The three lowest ¹Pᵉ levels of O⁶⁺, with all forces screened at κ = 0.03

Two electrons move in continuous space around a fixed nucleus of charge 8. In atomic units,
H = p₁²/2 + p₂²/2 − 8exp(−0.03r₁)/r₁ − 8exp(−0.03r₂)/r₂ + exp(−0.03r₁₂)/r₁₂.
The ¹Pᵉ sector has L = 1, even parity and symmetry in the positions of 1 and 2. It has no s orbitals, so its continuum starts at E∞, the screened 2p energy of O⁷⁺. Enclose its lowest levels E₁ ≤ E₂ ≤ E₃, relative to the binding energies Bₖ = E∞ − Eₖ, taking the bound on E₄ from a homotopy.

Bounds and the final ranges are rounded outwards (lower ends down, upper ends up), but Ritz values along the path to the nearest. Gaps, shortfalls and margins come from the printed numbers, unless stated otherwise.

The start. Dropping exp(−0.03r₁₂)/r₁₂ leaves H(0), two electrons in −8exp(−0.03r)/r. Counting nodes in interval arithmetic gives −7.7622334190 ≤ E∞ ≤ −7.7622334188. Every other orbital with l ≥ 1 lies above −3.4, and twice that exceeds E∞, so below E∞ one electron stays in 2p. Screening raises a level by between 0 and 0.24:
orbital | Coulomb | screened ≥ | Coulomb + 0.24
3p | −3.55556 | −3.32112 | −3.31556
4p | −2.00000 | −1.77005 | −1.76000
5p | −1.28000 | −1.05570 | −1.04000
6p | −0.88889 | −0.67118 | −0.64889
7p | −0.65306 | −0.44292 | −0.41306
8p | −0.50000 | −0.29811 | −0.26000
9p | −0.39506 | −0.20220 | −0.15506
10p | −0.32000 | −0.13663 | −0.08000
Adding E∞, the lowest ¹Pᵉ levels of H(0) are at least −11.0834 (2p3p), −9.5323 (2p4p), −8.8180 (2p5p), −8.4335 (2p6p), −8.2052 (2p7p), −8.0604 (2p8p), −7.9645 (2p9p) and −7.8989 (2p10p).

The homotopy. H(t) = H(0) + t exp(−0.03r₁₂)/r₁₂ increases with t, so a lower bound on a level holds for all later t. Each step picks a t at which level j is still under the known bound ρ on level j + 1, and bounds level j by Temple's inequality, Eⱼ ≥ ⟨H⟩ − σ²/(ρ − ⟨H⟩), for a function of 99 terms with variance σ². It starts from H(0)'s level 5, and rounds each bound down:
t | known | ⟨H(t)⟩ | σ² | new
1 | E₅ ≥ −8.2052 | −8.27514 | 3.69e-6 | E₄ ≥ −8.2752
So the index falls from 5 to 4, and that level's Ritz value at t = 1 is −8.2751.

The lowest Ritz values along the path, in the homotopy's space of 99 terms:
t | E₁ | E₂ | E₃ | E₄
0 | −11.0833 | −9.5323 | −8.8179 | −8.4334
0.25 | −10.9297 | −9.4383 | −8.7571 | −8.3920
0.5 | −10.7784 | −9.3465 | −8.6979 | −8.3519
0.75 | −10.6297 | −9.2568 | −8.6403 | −8.3129
1 | −10.4833 | −9.1691 | −8.5843 | −8.2751

Temple and Lehmann. Take the bound on E₄ as ρ = −8.2752. No level lies between E₃ and ρ, so (H − E₃)(H + 8.2752) ≥ 0. Any ψ with ⟨H⟩ < −8.2752 and variance σ² then gives E₃ ≥ ⟨H⟩ − σ²/(−8.2752 − ⟨H⟩). Temple's bound uses the third Rayleigh–Ritz function, and Lehmann's the function that maximizes the right-hand side, among
ψ = AP(Ω) exp(−4r₁ − 1.4r₂) + AP(Ω − 2) exp(−6r₁ − 6r₂) + (1 ↔ 2),
where wⱼ = xⱼ + iyⱼ, A = w₁z₂ − z₁w₂, and each P(n) is any polynomial of degree n in r₁, r₂, r₁₂ (absent for n < 0). The table gives the Ritz upper bound, that function's variance, the two lower bounds, and the gap from Lehmann to Ritz.
Ω | terms | Ritz | σ² | Temple | Lehmann | gap/B₃ | seconds
1 | 4 | −3.47 | 12.4 | – | – | – | 0.1
2 | 10 | −8.277636 | 2.573 | −1065 | −9.14 | 1.0 | 0.2
3 | 21 | −8.583857 | 0.00419 | −8.598 | −8.5858 | 0.0024 | 0.5
4 | 38 | −8.584293 | 1.62e-4 | −8.58482 | −8.58444 | 1.8e-4 | 0.9
5 | 63 | −8.584303 | 1.113e-5 | −8.584340 | −8.584327 | 2.9e-5 | 2
6 | 97 | −8.5843037 | 2.63e-6 | −8.5843123 | −8.5843082 | 5.5e-6 | 3
7 | 142 | −8.58430380 | 4.52e-7 | −8.5843053 | −8.58430446 | 8.0e-7 | 6
Up to Ω = 1 the Ritz value exceeds −8.2752, so no lower bound is given. At Ω = 3, by the unrounded values, Lehmann gives up about 3.7e-4 in ⟨H⟩ to cut σ² from 0.00419 to 7.13e-4. Interval arithmetic certifies −8.58430446 ≤ E₃ ≤ −8.58430380, and the upper bound gives the scale B₃ ≈ 0.8221.

A certificate of 10 terms:
ψ = (1 − 2.692r₂ − 0.09039r₁₂ + 1.779r₂² + 0.03994r₂r₁₂ + 0.01482r₁₂² − 0.342r₂³ − 0.005949r₂r₁₂² + 0.008825r₂⁴) A exp(−4r₁ − 1.4r₂) + (0.5672r₂r₁₂) A exp(−6r₁ − 6r₂) + (1 ↔ 2)
has ⟨H⟩ ≈ −8.58426 and σ² ≈ 3.57e-4. Subtracting 3.57e-4/0.30906 gives E₃ ≥ −8.5855, which is 0.0015 B₃ short of the upper bound. Refitting without each term in turn, with unrounded coefficients, multiplies the shortfall by 12, 18, 6.9, 15, 2.7, 2.6, 7.7, 4.3, 1.6, 1.5.

Where the slack in E₃ is. By quadrature, each range of the larger distance holds these shares of the Ritz function's probability and variance:
max(r₁, r₂) | probability at Ω = 6 | σ² at Ω = 3 | σ² at Ω = 6
below 0.2 | < 0.1% | 2.5% | 0.8%
0.2 to 1 | 1.7% | 74.5% | 41.3%
1 to 5 | 37.5% | 19.3% | 52.6%
5 to 10 | 60.7% | 3.7% | 4.8%
above 10 | 0.1% | < 0.1% | 0.5%

Level 2. The lower bound on E₃, rounded down, now serves as ρ = −8.585, with
ψ = AP(Ω) exp(−4r₁ − 1.8r₂) + AP(Ω − 2) exp(−6r₁ − 6r₂) + (1 ↔ 2).
Ω | terms | Ritz | σ² | Temple | Lehmann | gap/B₂ | seconds
1 | 4 | −8.787 | 3.18 | −25 | −10.5 | 1.2 | 0.1
2 | 10 | −9.1690 | 0.00111 | −9.1710 | −9.1704 | 0.0010 | 0.2
3 | 21 | −9.169124 | 1.21e-4 | −9.16934 | −9.16928 | 1.1e-4 | 0.6
4 | 38 | −9.169128 | 1.93e-5 | −9.169162 | −9.169148 | 1.4e-5 | 1
5 | 63 | −9.169128588 | 4.914e-6 | −9.1691371 | −9.1691324 | 2.7e-6 | 2
So −9.1691324 ≤ E₂ ≤ −9.169128588, and the upper bound gives the scale B₂ ≈ 1.407.

A certificate of 9 terms:
ψ = (1 − 2.21r₂ − 0.0821r₁₂ + 0.873r₂² + 0.0542r₁r₂ + 0.038r₂r₁₂ − 0.0668r₁r₁₂ − 0.0241r₁r₂² + 0.0281r₁r₂r₁₂) A exp(−4r₁ − 1.8r₂) + (1 ↔ 2)
has ⟨H⟩ ≈ −9.16901 and σ² ≈ 7.91e-4. Subtracting 7.91e-4/0.58401 gives E₂ ≥ −9.1704, which is 9.0e-4 B₂ short of the upper bound. Refitted without each term in turn, the shortfall grows by factors of 200, 570, 5.4, 710, 1.4, 3.3, 1.4, 1.3, 1.3.

Uncertified moments of three trial functions for E₂, where a cusp is the mean logarithmic slope of ψ/A at contact:
function | Ritz, Ω = 2 | Lehmann, Ω = 2 | Ritz, Ω = 5
⟨r₁⟩ = ⟨r₂⟩ | 1.889 | 1.892 | 1.887
⟨r₁₂⟩ | 3.236 | 3.241 | 3.233
⟨1/r₁₂⟩ | 0.3744 | 0.3735 | 0.3748
cusp in r₁ (Kato's value: −4) | −4.009 | −4.005 | −3.999

Level 1. The lower bound on E₂, rounded down, now serves as ρ = −9.17, with
ψ = AP(Ω) exp(−4r₁ − 3r₂) + AP(Ω − 2) exp(−6r₁ − 6r₂) + (1 ↔ 2).
Ω | terms | Ritz | σ² | Temple | Lehmann | gap/B₁ | seconds
0 | 1 | −9.608 | 8.37 | −29 | −29 | 7.1 | 0.05
1 | 4 | −10.441 | 0.410 | −10.77 | −10.55 | 0.040 | 0.09
2 | 10 | −10.4816 | 0.0233 | −10.500 | −10.4848 | 0.0012 | 0.2
3 | 21 | −10.483276 | 7.56e-4 | −10.48386 | −10.483324 | 1.8e-5 | 0.5
4 | 38 | −10.48330567 | 1.042e-5 | −10.4833137 | −10.48330662 | 3.5e-7 | 0.9
So −10.48330662 ≤ E₁ ≤ −10.48330567, and the upper bound gives the scale B₁ ≈ 2.721.

A certificate of 8 terms:
ψ = (r₂ + 1.02r₁ − 0.191r₁₂ − 0.513r₁r₂ + 0.236r₂r₁₂ − 0.0508r₁₂² + 0.39r₂³ + 0.0806r₁r₂r₁₂) A exp(−4r₁ − 3r₂) + (1 ↔ 2)
has ⟨H⟩ ≈ −10.482176 and σ² ≈ 0.00170. Subtracting 0.00170/1.312176 gives E₁ ≥ −10.48348, which is 6.4e-5 B₁ short of the upper bound. Refitted without each term in turn, the shortfall grows by factors of 240, 120, 2.7, 37, 4.8, 2.8, 370, 6.1.

What mattered for E₁. With the space at Ω = 3 restricted in one way at a time, the unrounded bounds lie this far from the unrounded Ritz value at Ω = 4, in units of B₁:
restriction | terms | Ritz above | Lehmann below
full space | 21 | 1.1e-5 | 6.7e-6
without exp(−6r₁ − 6r₂) | 20 | 1.7e-5 | 1.3e-5
no r₁₂ in P | 11 | 5.2e-4 | 0.0036
even powers of r₁₂ in P | 14 | 4.5e-5 | 6.2e-4
P linear in r₁₂ | 17 | 1.5e-5 | 6.9e-5
P quadratic in r₁₂ | 20 | 1.1e-5 | 8.7e-6

What the starting level buys:
start at t = 0 | steps in t | E₄ ≥ | margin over E₃'s upper bound, in B₃
E₄ ≥ −8.4335 | none | −8.4335 | 0.18
E₅ ≥ −8.2052 | 1 | −8.2752 | 0.38
E₆ ≥ −8.0604 | 1, 1 | −8.2752 | 0.38
E₇ ≥ −7.9645 | 1, 1, 1 | −8.2752 | 0.38
E₈ ≥ −7.8989 | 1, 1, 1, 1 | −8.2752 | 0.38

What follows. One unit of energy is about 27.211 eV, and the approximate values come from the lower ends. The last 2 columns show how far each lower bound falls short of the best upper one, divided by that level's scale.
k | Bₖ | ≈ Bₖ in eV | H(0) | Lehmann
1 | 2.72107225 to 2.72107321 | 74.0 | 0.22 | 3.5e-7
2 | 1.406895169 to 1.406898982 | 38.3 | 0.26 | 2.7e-6
3 | 0.82207038 to 0.82207105 | 22.4 | 0.28 | 8.0e-7
The fourth ¹Pᵉ level is bound by at most 0.52.